Lower bounds from spin-reflection positivity for a 15-site piece of the square lattice in the attractive Hubbard model

The sites, with one orbital each, lie on a square grid:

 1   2   3
 4   5   6   7   8
 9  10      11
12  13  14  15

The 19 nearest-neighbour bonds are 1–2–3, 4–5–6–7–8, 9–10, 12–13–14–15, 1–4, 2–5, 3–6, 4–9, 5–10, 7–11, 9–12, 10–13 and 11–15. The Hamiltonian is H = −Σ tᵢⱼhᵢⱼ + U Σ nᵢ↑nᵢ↓, where hᵢⱼ = Σσ (c†ᵢσ cⱼσ + h.c.) hops along a bond. The hopping tᵢⱼ is 0.5 on the diagonals 1–5, 2–4, 2–6, 3–5, 3–7, 4–10, 5–9, 6–10, 6–11, 8–11, 9–13, 10–12, 10–14 and 11–14, and 1 on the other bonds, with U = −1.

E(N) is the lowest energy of this finite lattice model with N electrons. We certify E(6) and its even neighbours.

Bounds are rounded outwards (lower ones down, upper ones up), unless marked ≈. Differences and percentages come from the printed numbers, and errors marked < are rounded up.

Every multiplet of 6 electrons has a state with three of each spin. Its amplitudes form a 455×455 matrix W, indexed by the up and down occupations a and b. H acts as L(W) = TW + WT + D∘W, where T is the one-body operator for three spinless fermions, ∘ multiplies entries and D(a, b) = −a·b. So D is minus a Gram matrix.

Replacing a Hermitian W by |W| can't raise that term and changes no other, so some lowest state has W₀ ⪰ 0 (Lieb). If W ≻ 0 and L(W) ⪰ eW, then E(6) tr(W₀W) = tr(W₀L(W)) ≥ e tr(W₀W). This matrix form of Barta's bound needs only 455×455 factorizations for 207,025 amplitudes. The one-electron levels are −3.912, −2.533, −2.314, −1.155, −0.813, −0.202, 0.140, 0.615, 0.815, 1.272, 1.378, 1.511, 1.649, 1.706 and 1.843. W = 1 has L(W) = 2T − 3, so the lowest three give e ≈ 2×(−8.759) − 3 = −20.518. The best determinant found gives −18.16452 and a converged Lanczos vector −18.23459. Errors below are measured from the latter, as shares of the correlation energy between the two, 0.07007.

The matrix exp(−βT) is a number-projected BCS state, and multiplying its entries by exp(−gD), a Gutzwiller factor, keeps it positive. With tr W² = 1 and δ = 10⁻⁷ added to the diagonal, the largest e and the Rayleigh quotient bracket E(6) (a dash is below −100):

β | g = 0 | g = 0.05 | g = 0.1 | g = 0.2 | g = 0.3
0.3 | [−19.00, −12.0] | [−19.03, −11.7] | [−19.07, −11.4] | [−19.14, −10.8] | [−19.21, −10.2]
0.5 | [−18.62, −15.3] | [−18.65, −15.0] | [−18.68, −14.8] | [−18.75, −14.3] | [−18.82, −13.7]
0.7 | [−18.45, −16.8] | [−18.46, −16.6] | [−18.49, −16.5] | [−18.55, −16.2] | [−18.61, −15.8]
1.5 | [–, −18.08] | [−42, −18.10] | [−20.8, −18.11] | [−18.322, −18.05] | [−18.38, −17.91]
3 | [–, −18.166] | [−62, −18.204] | [−60, −18.2252] | [−61, −18.211] | [−59, −18.11]
10 | [–, −18.160] | [–, −18.198] | [–, −18.220] | [–, −18.210] | [–, −18.12]

The best lower bound here, at β = 1.5 and g = 0.2, errs by 125%, and the best upper bound, at β = 3 and g = 0.1, by 13%. The latter state's own lower bound is worse than that of W = 1. Lanczos vectors grown from W = 1 needn't be positive, so δ is tuned for their lower bounds.

steps | least eigenvalue of W | δ | E(6) ≥ | error | E(6) ≤ | error
4 | −0.03 | 0.1 | −18.98 | >1000% | −15.160 | >1000%
8 | −0.02 | 0.1 | −18.46 | 322% | −18.110 | 178%
12 | −0.002 | 0.03 | −18.306 | 102% | −18.2332 | 2.0%
16 | −6×10⁻⁵ | 0.01 | −18.259 | 35% | −18.23456 | 0.043%
24 | −10⁻⁶ | 10⁻⁴ | −18.23551 | 1.3% | −18.23459 | <0.02%

After 67 Lanczos steps, W's eigenvalues begin 0.994, 0.053, 0.042, 0.038 and 0.034, and one of the 455 is below 10⁻⁷. With δ = 10⁻⁷ it proves −18.23460 ≤ E(6) ≤ −18.23459, in 0.8 s. Other sectors go the same way.

N | size of W | free electrons | E(N) ≥ | E(N) ≤ | E(N) − E(N − 2)
2 | 15 | −7.824 | −7.9502 | −7.9501 | –
4 | 105 | −12.890 | −13.2851 | −13.2850 | [−5.3350, −5.3348]
6 | 455 | −17.518 | −18.2346 | −18.2345 | [−4.9496, −4.9494]
8 | 1365 | −19.828 | −21.0854 | −21.0853 | [−2.8509, −2.8507]

So at N = 6 the next pair costs 2.0985 to 2.0989 more than the last, against 2.318 for free electrons.